Sums of squares for the gap of a 6-state chain with a matrix-product ground state

On an infinite chain with the states |0⟩, |1⟩, |2⟩, |3⟩, |4⟩, |5⟩, Ω has amplitudes ⋯A(s₁)A(s₂)⋯, where
A(0) = [[1,0,0], [0,1,0], [0,0,1]]
A(1) = [[0,1,0], [0,0,1], [0,0,0]]
A(2) = [[0,0,1], [0,0,0], [0,0,0]]
A(3) = [[0,0,0], [0,0,0], [1,0,0]]
A(4) = [[1,0,0], [0,1,0], [0,0,−1]]
A(5) = [[0,0,0], [1,0,0], [0,1,0]]
In H = Σhᵢ, each h projects 2 adjacent sites on the kernel of their density matrix in Ω. Bound the bulk gap Δ.

All bounds are rounded outwards (lower ones down, upper ones up). The percentage width comes from the printed bounds, as does the factor after “at least”, which is rounded down.

The entries of A(s₁)A(s₂) give the 2-site states that occur in Ω:
(1,1): |00⟩ + |04⟩ + |15⟩ + |23⟩ + |40⟩ + |44⟩
(1,2): |01⟩ + |10⟩ + |14⟩ + |25⟩ + |41⟩
(1,3): |02⟩ + |11⟩ + |20⟩ − |24⟩ + |42⟩
(2,1): |05⟩ + |13⟩ + |45⟩ + |50⟩ + |54⟩
(2,2): |00⟩ + |04⟩ + |15⟩ + |40⟩ + |44⟩ + |51⟩
(2,3): |01⟩ + |10⟩ − |14⟩ + |41⟩ + |52⟩
(3,1): |03⟩ + |30⟩ + |34⟩ − |43⟩ + |55⟩
(3,2): |05⟩ + |31⟩ − |45⟩ + |50⟩ + |54⟩
(3,3): |00⟩ − |04⟩ + |32⟩ − |40⟩ + |44⟩ + |51⟩
They span 9 of 36 dimensions. Products of length 2 span all 3×3 matrices and 3 sites have exactly 9 zero-energy states. So on any longer stretch those differ only by their end indices, and Ω is the infinite chain's only one. The range of h, split into the parts P that it does not mix, is the orthogonal complement, spanned by these orthogonal vectors (squared norms in brackets):
P₁: φ₁ = |12⟩ (1); φ₂ = |21⟩ (1); φ₃ = |22⟩ (1); φ₄ = |33⟩ (1); φ₅ = |35⟩ (1); φ₆ = |53⟩ (1)
P₂: φ₇ = |00⟩ − |44⟩ (2); φ₈ = |04⟩ − |40⟩ (2); φ₉ = |15⟩ − |23⟩ + |32⟩ − |51⟩ (4); φ₁₀ = |00⟩ − |15⟩ − |23⟩ − |32⟩ + |44⟩ − |51⟩ (6); φ₁₁ = |04⟩ − 2|15⟩ + 2|32⟩ + |40⟩ (10)
P₃: φ₁₂ = |01⟩ − |10⟩ (2); φ₁₃ = |14⟩ − |25⟩ + |52⟩ (3); φ₁₄ = |25⟩ − |41⟩ + |52⟩ (3); φ₁₅ = 3|01⟩ + 3|10⟩ − 2|25⟩ − 4|41⟩ − 2|52⟩ (42)
P₄: φ₁₆ = |02⟩ − |11⟩ (2); φ₁₇ = |20⟩ + |24⟩ (2); φ₁₈ = |02⟩ + |11⟩ − |20⟩ + |24⟩ (4); φ₁₉ = |02⟩ + |11⟩ + |20⟩ − |24⟩ − 4|42⟩ (20)
P₅: φ₂₀ = |03⟩ − |30⟩ (2); φ₂₁ = |34⟩ + |43⟩ (2); φ₂₂ = |03⟩ + |30⟩ − |34⟩ + |43⟩ (4); φ₂₃ = |03⟩ + |30⟩ + |34⟩ − |43⟩ − 4|55⟩ (20)
P₆: φ₂₄ = |05⟩ − |50⟩ (2); φ₂₅ = |13⟩ − |31⟩ − |45⟩ (3); φ₂₆ = |13⟩ + |31⟩ − |54⟩ (3); φ₂₇ = 3|05⟩ − 2|13⟩ − 2|31⟩ + 3|50⟩ − 4|54⟩ (42)

The transfer map E(X) = ΣA(s)XA(s)ᵀ is [[2,1,1], [1,2,1], [1,1,2]] on X₁₁,X₂₂,X₃₃, [[2,1], [1,0]] on X₁₂,X₂₃ (likewise transposed) and 0 on X₁₃ (likewise transposed). From x²(x − 1)²(x − 4)(x² − 2x − 1)² = 0 its top eigenvalue is λ = 4, with left eigenvector L = diag(1, 1, 1) and right R = diag(1, 1, 1). The next in modulus is 2.414, so the correlation length is 1.98.

Upper bound. Superpose, with phases zˣ = e^(ikx), the states in which site x has B in place of A, where B(0) = 2e₁₂ + e₂₃, B(1) = 3e₁₃, B(2) = 0, B(3) = 0, B(4) = 2e₁₂ + e₂₃, B(5) = 2e₁₁ + e₃₃ in matrix units eᵢⱼ. A term of H feels only the copies with B under it, and each φ with N ≠ 0 contributes:
φ | N = ⟨φ|BA + zAB⟩ | tr(N†LNR)/‖φ‖²
φ₅ | 2ze₃₁ | 4
φ₆ | e₃₁ | 1
φ₇ | 2e₂₃ | 2
φ₈ | −2e₂₃ | 2
φ₉ | e₁₂ − 2ze₂₃ | 5/4
φ₁₀ | (−1+4z)e₁₂ − 2ze₂₃ | 7/2 − (4/3) cos k
φ₁₁ | (−2+4z)e₁₂ | 2 − (8/5) cos k
φ₁₂ | (−1+2z)e₁₃ | 5/2 − 2 cos k
φ₁₃ | −e₁₃ | 1/3
φ₁₄ | −2ze₁₃ | 4/3
φ₁₅ | (3−2z)e₁₃ | 13/42 − (2/7) cos k
φ₂₀ | e₂₁ − 2ze₃₂ | 5/2
φ₂₁ | e₂₁ + 2ze₃₂ | 5/2
φ₂₂ | 2e₂₁ | 1
φ₂₃ | −8ze₂₁ + (−4+4z)e₃₂ | 24/5 − (8/5) cos k
φ₂₄ | 2ze₁₁ + (1−2z)e₂₂ − e₃₃ | 5 − 2 cos k
φ₂₅ | (1−2z)e₁₁ − e₂₂ − 2ze₃₃ | 10/3 − (4/3) cos k
φ₂₆ | e₁₁ − 2ze₂₂ + (1+2z)e₃₃ | 10/3 + (4/3) cos k
φ₂₇ | (−2+6z)e₁₁ + (3−2z)e₂₂ + (7−4z)e₃₃ | 59/21 − (46/21) cos k
The sum 19111/420 − (1156/105) cos k, over λ²tr(LR) = 48, is the energy per site: 4829/6720 at k = 0. Copies 0,1,2,3 sites apart overlap by 2, 3/4, 21/32, 3/8, and the Fourier sum of all overlaps is the squared norm per site, 47/7. So Δ ≤ 0.108. The single mode Σₓe^(ikx)(Oₓ − ⟨O⟩)Ω with O = |1⟩⟨2| and k = 0 gives 0.685. Optimizing B on 1, 2 sites (45, 270 parameters, 0.3 s) gives Δ ≤ 0.105, 0.0995 at k = 0.

Lower bounds. Let εₘ be the least nonzero level of m consecutive terms with open ends. Terms more than 1 apart commute, so their products are ≥ 0, and ‖h‖ ≤ 1. Squaring the block and adding its translates, as Knabe did, then gives Δ ≥ (mεₘ − 1)/(m − 1), which no length below makes positive. More flexibly, a semidefinite program makes Σᵢⱼhᵢhⱼ/(m − |i − j|) − γΣhᵢ/m + Y⊗1 − 1⊗Y ≥ 0 on the block, where Y acts on the excited states of m − 1 terms, within each class of strings that they connect. Over all translates Y cancels and only distant products are missing, so H² ≥ γH and Δ ≥ γ.
m | largest matrix | εₘ ≥ | unknowns in Y | γ | seconds
2 | 38 | 0.3129 | 61 | fails (≈ −0.17) | 0.1
3 | 196 | 0.2365 | 2678 | 0.0643 | 13

What mattered at m = 3. Each version of that inequality is limited by a worst block state (uncertified), whose products at distance 0, 1, … add up to about the best γ, in units of its energy. With Y = 0 it has 24.4, 51.2, 24.4% of its energy on successive terms, whereas Y forces equal shares.
version | % of its energy in the leading parts of h | products by distance | γ
Y = 0 | P₃: 21, P₆: 21, P₂: 19, P₄: 17, the rest: 22 | 1.000, −1.151, 0.025 | none
no products beyond distance 1 | P₃: 22, P₆: 22, P₄: 15, P₅: 15, the rest: 26 | 1.000, −1.021 | none
full | P₃: 20, P₆: 20, P₁: 16, P₄: 15, the rest: 29 | 1.0000, −0.9599, 0.0242 | 0.0643
The best trial state puts 16, 18, 19, 14, 14, 19% of its energy in P₁, P₂, P₃, P₄, P₅, P₆ (averaged over 2 degenerate ones).

So 0.0643 ≤ Δ ≤ 0.0995, a width of 35% of the upper bound. The level ε₃ exceeds Δ by a factor of at least 2.3. A ring of 5 sites has gap 0.0976 (uncertified).